Beyond T2 with three-electron density matrices: the guanidinium ion (CH₆N₃⁺) with C–N at 1.9 Å, (8e, 8o)

The model geometry is planar D3h, with these bond lengths in Å: each C–N 1.33; N1–H1, N1–H2, N2–H3, N2–H4, N3–H5, N3–H6 1.01. Angle: H1–N1–C 121°. From there C–N1, C–N2 and C–N3 are set to 1.9 Å, the pieces moving rigidly. H is the Coulomb Hamiltonian of 8 electrons in the 8 natural orbitals of a ¹A₁ CASSCF/6-31G solution, with 12 inner orbitals (6 a₁, 1 a₂, 1 b₁, 4 b₂) kept full. This finite model is defined by its integrals in double precision, and its lower bounds say nothing about the continuum.

Orbitals (C2v labels; main atomic weights):
1 (a₁): σ(C–N); C 2s 69%, N 2p 28%
2 (a₁): σ(C–N1); N1 2p 39%, C 2p 36%
3 (b₂): σ(C–N2, C–N3); N2/N3 2p 48%, C 2p 43%
4 (b₁): π(C–N1); N1 2p 75%, C 2p 24%
5 (b₁): π*(C–N1); C 2p 69%, N1 2p 23%
6 (a₁): σ*(C–N); N2/N3 2p 36%, C 2s 29%, N1 2p 19%
7 (a₁): σ*(C–N1); C 2p 60%, N2/N3 2p 15%
8 (b₂): σ*(C–N2, C–N3); C 2p 55%, N2/N3 2p 33%

The determinant Φ with occupations |22220000⟩ lies at −203.9578 hartree. E is H's lowest singlet eigenvalue, in millihartree (mEh) from there, and −E will be called the correlation energy. How much of the gap that the two-electron conditions leave do the four three-electron conditions close, and which of them matter?

Energy bounds are rounded outwards (lower ones down, upper ones up). The gaps and percentages that follow come from the printed numbers, except the last sentence's shares, which are rounded to add up to 100%.

⟨H⟩ is linear in the one- and two-electron density matrices (the moments), so its minimum under conditions that every state obeys is a lower bound, here certified in interval arithmetic. The minimizing moments are called the optimum. With annihilators a, occupations n = a†a and their total N, ⟨B†B⟩ ≥ 0 for any linear combination B of monomials aa (D), a†a† (Q) or a†a (G). For aaa (T1) or a†aa (T2), the three-electron terms cancel in ⟨B†B + BB†⟩ ≥ 0. The moments are spin-invariant, and obey the sum rules ⟨X(N − 8)⟩ = ⟨XS_z⟩ = 0 for X = 1 or a†a.

Full CI (492 ¹A₁ functions) gives a state Ψ with the leading weights |22220000⟩ 0.801, |22202000⟩ 0.034, |21211010⟩ 0.016, |12120101⟩ 0.016, |21211100⟩ 0.014, |22020200⟩ 0.013. Ψ proves E ≤ −205.980 and is numerically exact, so a lower bound's gap to that is its own slack. With two-electron moments alone:
conditions | E ≥ | gap | gap over −E | seconds
DQG | −249.9 | 43.92 | 21% | 0.1
DQG+T1 | −224.88 | 18.90 | 9.2% | 0.3
DQG+T1+T2 | −210.90 | 4.92 | 2.4% | 1.6

T1 and T2 each ask only that a sum of two squares be positive. With three-electron moments as further unknowns, each square can be held positive alone: ⟨B†B⟩ ≥ 0 for B of type aaa (D3) and a†a†a† (Q3), which add up to T1, and a†aa (E3) and a†a†a (F3), which add up to T2. The sum rules, now also with X = a†a†aa, tie the 56 electron triples to the 28 pairs. The unknowns grow from 352 to 4,488, and the new conditions are matrices of these sizes, by spatial symmetry.
operators | a₁ | a₂ | b₁ | b₂
D3, Q3, spin 1/2 | 52 | 32 | 42 | 42
D3, Q3, spin 3/2 | 12 | 16 | 14 | 14
E3, F3, spin 1/2 | 160 | 96 | 128 | 128
E3, F3, spin 3/2 | 64 | 48 | 56 | 56

Each line below adds some of them to DQG+T1+T2. An eigenvalue is the least value of a condition's mean square over B with coefficients of norm 1, and the last column has those below −10⁻⁵ of the conditions left out, at the optimum found. That optimum is uncertified. Its three-electron moments do not enter ⟨H⟩ and need not be unique, so one violated inequality can sometimes be mended at no cost, even where the whole condition cannot.
added | E ≥ | gap over −E | share of the DQG+T1+T2 gap closed | seconds | eigenvalues
D3 and Q3 | −210.87 | 2.4% | 0.6% | 39 | E3 −0.018, F3 −0.018
E3 | −208.20 | 1.1% | 55% | 40 | D3 −0.00012, Q3 −0.0030, F3 −0.0048
F3 | −207.795 | 0.88% | 63% | 41 | D3 −0.0042, Q3 −0.00038, E3 −0.0058
E3 and F3 | −206.744 | 0.37% | 84% | 52 | D3 −0.00010, Q3 −0.00032
all four | −206.638 | 0.32% | 87% | 57 | –

With D3 and Q3, the optimum violates F3, for example on orbitals 2 [σ(C–N1)], 4 [π(C–N1)] and 5 [π*(C–N1)]. Take B₁ = a†₂↑a†₅↑a₄↓, B₂ = a†₂↑a†₄↑a₄↓ and B₃ = a†₂↑a†₄↑a₅↓.
rounded mean of | Ψ | optimum
B₁†B₁ = (1−n₂↑)n₄↓(1−n₅↑) = n₄↓ − n₂↑n₄↓ − n₄↓n₅↑ + n₂↑n₄↓n₅↑ | 0.0319 | 0.0320
B₂†B₂ = (1−n₂↑)(1−n₄↑)n₄↓ | 0.0049 | 0.0076
B₃†B₃ = (1−n₂↑)(1−n₄↑)n₅↓ | 0.0045 | 0.0037
B₁†B₂ = −(1−n₂↑)n₄↓a†₄↑a₅↑ | −0.0023 | −0.0011
B₁†B₃ = −(1−n₂↑)a†₄↑a†₄↓a₅↓a₅↑ | 0.0071 | 0.0052
B₂†B₃ = (1−n₂↑)(1−n₄↑)a†₄↓a₅↓ | 0.0029 | 0.0056
For B = B₁ + 3B₂ − 4B₃, the last column gives ⟨B†B⟩ = 0.0320 + 9×0.0076 + 16×0.0037 − 6×0.0011 − 8×0.0052 − 24×0.0056 = −0.0230, against 0.0078 in Ψ. T2 lets this pass, because the optimum's ⟨BB†⟩ is about 12, which makes up for it. Imposing this 3×3 block alone gains next to nothing.

With F3, the optimum violates E3, for example on orbitals 2 [σ(C–N1)], 4 [π(C–N1)], 5 [π*(C–N1)], 7 [σ*(C–N1)] and 8 [σ*(C–N2, C–N3)]. Take B₁ = a†₈↓a₄↑a₂↑, B₂ = a†₈↓a₇↑a₅↑ and B₃ = a†₅↓a₈↑a₇↑.
rounded mean of | Ψ | optimum
B₁†B₁ = n₂↑n₄↑(1−n₈↓) = n₂↑n₄↑ − n₂↑n₄↑n₈↓ | 0.85628 | 0.85145
B₂†B₂ = n₅↑n₇↑(1−n₈↓) | 0.00448 | 0.00456
B₃†B₃ = (1−n₅↓)n₇↑n₈↑ | 0.00107 | 0.00101
B₁†B₂ = (1−n₈↓)a†₂↑a†₄↑a₇↑a₅↑ | −0.03935 | −0.03988
B₁†B₃ = a†₂↑a†₄↑a₈↓a†₅↓a₈↑a₇↑ = −a†₂↑a†₄↑a†₅↓a₈↓a₈↑a₇↑ | 0.00006 | −0.00020
B₂†B₃ = n₇↑a†₅↑a†₅↓a₈↓a₈↑ | 0.00003 | −0.00216
For B = B₁ + 14B₂ + 20B₃, the last column gives ⟨B†B⟩ = 0.85145 + 196×0.00456 + 400×0.00101 − 28×0.03988 − 40×0.00020 − 560×0.00216 = −0.18503, against 1.07976 in Ψ. T2 lets this pass, because the optimum's ⟨BB†⟩ is about 32, which makes up for it. Imposing this 3×3 block alone gains next to nothing.

The optima can be compared with Ψ. In this selection, n with no arrow counts both spins, and S is an orbital's spin.
rounded mean of | Ψ | all four | DQG+T1+T2 | DQG
n₁ | 1.936 | 1.935 | 1.930 | 1.897
n₂ | 1.892 | 1.891 | 1.879 | 1.875
n₃ | 1.884 | 1.883 | 1.879 | 1.873
n₄ | 1.856 | 1.854 | 1.841 | 1.803
n₅ | 0.145 | 0.147 | 0.158 | 0.178
n₆ | 0.138 | 0.141 | 0.153 | 0.183
n₇ | 0.075 | 0.076 | 0.082 | 0.097
n₈ | 0.074 | 0.075 | 0.078 | 0.094
a†₅↑a†₅↓a₄↓a₄↑ | −0.187 | −0.188 | −0.188 | −0.197
a†₆↑a†₆↓a₃↓a₃↑ | −0.116 | −0.116 | −0.117 | −0.133
a†₈↑a†₈↓a₃↓a₃↑ | −0.108 | −0.109 | −0.110 | −0.122
S₄·S₅ | −0.023 | −0.023 | −0.025 | −0.021
S₆·S₈ | −0.019 | −0.019 | −0.019 | −0.022

So −206.638 ≤ E ≤ −205.980. The three-electron conditions divide the gap by about 4.92/0.658 = 7.5, for 36 times the run time. What is left is the sum of the certificate's squares in Ψ. In the one found, before rounding, E3 holds 48%, F3 holds 46%, Q3 holds 4% and the others 2%.